The low levels of an electron and 7 charges in a centred hexagon

Centre 1 (charge 10) is at (0,0,0); centres 2–7 (charge −1) are at height z = 0, 2 from the z axis, at azimuths 0°, 60°, …, 300°. They are held fixed. An electron in ℝ³, at distances r₁, …, r₇ from them, has H = −½Δ − 10/r₁ + 1/r₂ + … + 1/r₇ in atomic units. Which levels lie below −1.62, and in what order?

Bounds are rounded outwards (lower ones down, upper ones up). Gaps come from the printed bounds, as does the estimate's percentage error, which is rounded down.

The point group D₆h makes the sites within {2–7} equivalent. Its 12 symmetry sectors are named here by a function that belongs to each, about the centroid, (s) being the invariant one and φ the azimuth; (x,y), (xy), (xz) and (xyz) are 2-fold. The second level of (s) is called 2(s). One s orbital on each of the 7 sites spans 2×(s), (x,y), (xy) and (cos 3φ), and the 21 p orbitals span (s), 3×(x,y), 2×(z), 2×(xy), (xz), (xyz), (cos 3φ), (sin 3φ), (z cos 3φ) and (sin 6φ).

Charge 10 alone has shells at −50, −25/2 and −50/9, and the others add 3.00 at its site. First-order perturbation theory within each shell is uncertified, and its states, described in brackets, needn't resemble the true ones. Matched to each sector's levels by rank, it puts 1(s) (1s) near −47.00, 1(z) (2p) near −9.545, 2(s) (2s) near −9.500, 1(x,y) (2p) near −9.478, 3(s) (mostly 3d) near −2.841, 2(z) (3p) near −2.825, 1(xz) (3d) near −2.656, 2(x,y) (3p) near −2.448, 1(xy) (3d) near −2.424 and 4(s) (mostly 3s) near −2.389.

By Birman–Schwinger, the levels below −(1.8)²/2 are as many as the eigenvalues above 1.8 of Σ ZᵢPᵢₙ/n, where Zᵢ is site i's charge and Pᵢₙ projects on its shell n of Sturmians (hydrogen orbitals with exponent 1.8) in the inner product of −½Δ + 1.62. Past shell N, 0 ≤ 1/n ≤ 1/(N+1). The count is largest with 1/(N+1) for the charge 10 and 0 for the negative ones, and smallest the other way round. The larger count is finite once 10/(N+1) < 1.8, from N = 5 on. Interval arithmetic gives these numbers of levels in each sector, and of states in all:
N | (s) | (x,y) | (z) | (xy) | (xz) | others | states | time
2 | ≥2 | ≥1 | ≥1 | ≥0 | ≥0 | ≥0 | ≥5 | 20 ms
3 | ≥2 | ≥1 | ≥1 | ≥0 | ≥0 | ≥0 | ≥5 | 30 ms
4 | ≥3 | ≥1 | ≥2 | ≥0 | ≥1 | ≥0 | ≥9 | 40 ms
6 | 3–4 | 1–3 | 2–3 | 1 | 1 | 0–1 | 11–19 | 0.1 s
8 | 4 | 2 | 2 | 1 | 1 | 0 | 14 | 0.2 s
So exactly 14 states, not counting spin, lie below −1.62.

Moving the exponent from 1.8 until a count changes encloses each level E.
level | N=4 (0.3 s) | N=8 (0.6 s) | N=13 (4.4 s) | functions | last gap/(−E)
1(s) | [−50.1, −38.7] | [−50.0, −43.5] | [−49.0, −45.5] | 318 | 8%
2(s) | [−12.3, −6.8] | [−10.1, −8.2] | [−9.97, −8.85] | 318 | 13%
3(s) | [−5.30, −1.87] | [−3.66, −2.53] | [−3.05, −2.70] | 318 | 13%
4(s) | [−3.94, −1.07] | [−3.06, −1.78] | [−2.67, −2.08] | 318 | 28%
1(x,y) | [−12.4, −7.0] | [−11.2, −8.7] | [−10.04, −9.26] | 531 | 8%
2(x,y) | [−4.16, −1.14] | [−3.08, −1.84] | [−2.95, −2.20] | 531 | 34%
1(z) | [−12.5, −7.1] | [−11.3, −8.8] | [−10.11, −9.33] | 257 | 8%
2(z) | [−4.57, −1.66] | [−3.40, −2.33] | [−3.26, −2.62] | 257 | 24%
1(xy) | [−4.75, −1.17] | [−3.46, −2.13] | [−2.75, −2.36] | 529 | 17%
1(xz) | [−5.03, −1.74] | [−3.62, −2.44] | [−2.92, −2.61] | 426 | 12%
Of 37 pairs of levels in different sectors, these columns order 20, 20 and 20. N = 13 proves 1(s) < (1(z), 1(x,y), 2(s), not fully ordered) < (2(z), 3(s), 2(x,y), 1(xz), 1(xy), 4(s), not fully ordered).

The counts are also what Lehmann's method needs. If (H−λ)(H+1.62) is negative on the span of m independent trial functions of a sector, the top m of its counted levels lie above λ. With Ritz's upper bounds, even-tempered s, p, d and f Gaussians of that symmetry give
1(s) in [−47.0027, −46.9999], 2(s) in [−9.5040, −9.5009], 3(s) in [−2.8743, −2.8651] and 4(s) in [−2.442, −2.420] (118 functions, 29 s);
1(x,y) in [−9.4791, −9.4776] and 2(x,y) in [−2.5015, −2.4929] (126 functions, 100 s);
1(z) in [−9.5469, −9.5452] and 2(z) in [−2.8608, −2.8531] (51 functions, 18 s);
1(xy) in [−2.462, −2.438] (116 functions, 92 s);
1(xz) in [−2.688, −2.667] (54 functions, 57 s).
Taking the better of each pair of bounds, 1(s) < 1(z) < 2(s) < 1(x,y) < 3(s) < 2(z) < 1(xz) < 2(x,y) < (1(xy), 4(s), overlapping).

The first excitation, to 1(z), costs between 37.4 and 37.5. Among the pairs of levels in different sectors that the first-order estimate orders, these bounds confirm 36 and reverse none. The estimate −2.448 for 2(x,y) is at least 1.8% too high.

With all lengths times 1.5, N = 13 gives 1(s) in [−50.0, −45.8], 1(z) in [−11.5, −10.1], 2(s) in [−10.9, −9.7], 1(x,y) in [−11.5, −10.0], 3(s) in [−4.05, −3.49], 2(z) in [−4.02, −3.30], 1(xz) in [−4.03, −3.46], 2(x,y) in [−3.92, −3.15], 1(xy) in [−3.99, −3.39] and 4(s) in [−3.76, −3.09]. These enclosures don't show that any pair changes order.